Weighted Anderson clusters for a spin-(½, ½, 3/2, ½) Heisenberg strip with four sites, one triangle and one hexagon per cell

Each cell n ∈ ℤ has spins aₙ, bₙ, cₙ and dₙ of lengths ½, ½, 3/2 and ½ (ħ = 1), and

H = Σₙ [aₙ·bₙ + bₙ·cₙ + aₙ·cₙ + bₙ·dₙ + cₙ·aₙ₊₁ + dₙ·dₙ₊₁].

Bound the ground-state energy per cell, e, by sharing each coupling among its copies in a finite cluster, equally and then optimally.

Gaps come from the printed, rounded bounds.

If the translates of K add up to H, then e is at least K's lowest level. All bounds are verified and rounded outwards. On the consecutive sites c₁, d₁, a₂, b₂, c₂, d₂, a₃ (written c₁…a₃), equal shares give

K = a₂·b₂ + b₂·c₂ + a₂·c₂ + b₂·d₂ + (1/2) (c₁·a₂ + c₂·a₃) + d₁·d₂.

The lowest sectors of K begin at −3.307 for total spin ½ (20 multiplets), −3.937 for 3/2 (29), −3.316 for 5/2 (26) and −2.362 for 7/2 (16). So e ≥ −3.937.

The lowest multiplet has ⟨c₁·a₂⟩ = −0.77 and ⟨c₂·a₃⟩ = −1.21. To first order, moving part of a positive coupling to a copy with a higher mean raises the level. Optimizing and rounding gives

K = a₂·b₂ + b₂·c₂ + a₂·c₂ + b₂·d₂ + c₁·a₂ + d₁·d₂.

The lowest sectors of K begin at −3.361 for total spin ½, −3.854 for 3/2, −3.854 for 5/2 and −3.109 for 7/2. So e ≥ −3.854. These shares leave a₃ out altogether.

Matrix-product states of bond dimension χ give e ≤ −3.102 (χ = 2), −3.328 (χ = 4), −3.415 (χ = 8), −3.429 (χ = 16), −3.432 (χ = 32) and −3.433 (χ = 48). For 9 of the 17 clusters tried, picked by their results, the table has the lower bound with equal shares, that level's total spin, and the bound with optimized shares. A gap is the distance to −3.433 as a fraction of |e| ≈ 3.433.

cluster | spins | states | equal shares | total spin | gap | optimized | gap | time
c₁…d₂ | 6 | 256 | −3.854 | 2 | 12% | −3.854 | 12% | 0.02 s
b₁…d₂ | 7 | 512 | −3.765 | 3/2 | 9.7% | −3.764 | 9.6% | 0.05 s
a₁…d₂ | 8 | 1024 | −3.917 | 1 | 14% | −3.758 | 9.5% | 0.06 s
a₁…a₃ | 9 | 2048 | −3.970 | ½ | 16% | −3.758 | 9.5% | 0.1 s
b₁…b₃ | 9 | 2048 | −4.109 | 3/2 | 20% | −3.762 | 9.6% | 0.1 s
d₁…d₃ | 9 | 2048 | −3.740 | 3/2 | 8.9% | −3.558 | 3.6% | 0.1 s
c₁…c₃ | 9 | 4096 | −3.853 | 5/2 | 12% | −3.804 | 11% | 0.2 s
c₁…d₃ | 10 | 8192 | −3.576 | 3 | 4.2% | −3.544 | 3.2% | 0.5 s
b₁…d₃ | 11 | 16384 | −3.565 | 5/2 | 3.8% | −3.531 | 2.9% | 1 s

So −3.531 ≤ e ≤ −3.433. The lower bound comes from the row b₁…d₃, whose shares are listed below. Optimized, d₁…d₃ already beats the −3.565 of eleven spins with equal shares. The cluster c₁…c₃, which cuts b₁·c₁, a₁·c₁, b₁·d₁, d₀·d₁ on the left and b₃·d₃, c₃·a₄, d₂·d₃ on the right, leaves an optimized gap of 0.371, which is 3.0 times the 0.125 of d₁…d₃, which cuts b₁·d₁, c₁·a₂, d₀·d₁ on the left and c₃·a₄, d₃·d₄ on the right.

On b₁…d₃, the rounded shares below, listed from left to right, prove e ≥ −3.531. At the optimum, some state of the lowest level gives all copies of a term one mean. The means are uncertified.

term | copies' means at equal shares | new shares | common mean at the optimum | trial state
aₙ·bₙ | 0.15, 0.16 | 0.59, 0.41 | 0.150 | 0.156
bₙ·cₙ | −1.16, −1.19, −1.11 | 0.18, 0.65, 0.17 | −1.147 | −1.173
aₙ·cₙ | −0.81, −0.91 | 0.54, 0.46 | −0.852 | −0.832
bₙ·dₙ | −0.25, −0.07, −0.31 | 0.18, 0.74, 0.08 | −0.212 | −0.175
cₙ·aₙ₊₁ | −1.05, −0.99 | 0.47, 0.53 | −1.013 | −1.003
dₙ·dₙ₊₁ | −0.50, −0.46 | 0.52, 0.48 | −0.456 | −0.406

With coupling J on dₙ·dₙ₊₁, the cluster c₁…a₃ has these rounded best shares. The upper bounds use χ ≤ 16.

J | equal-share bound | shares of cₙ·aₙ₊₁ | e ≥ | e ≤
0.25 | −3.457 | 1, 0 | −3.381 | −3.164
0.5 | −3.604 | 1, 0 | −3.525 | −3.235
1.5 | −4.290 | 1, 0 | −4.206 | −3.635
2 | −4.650 | 1, 0 | −4.566 | −3.846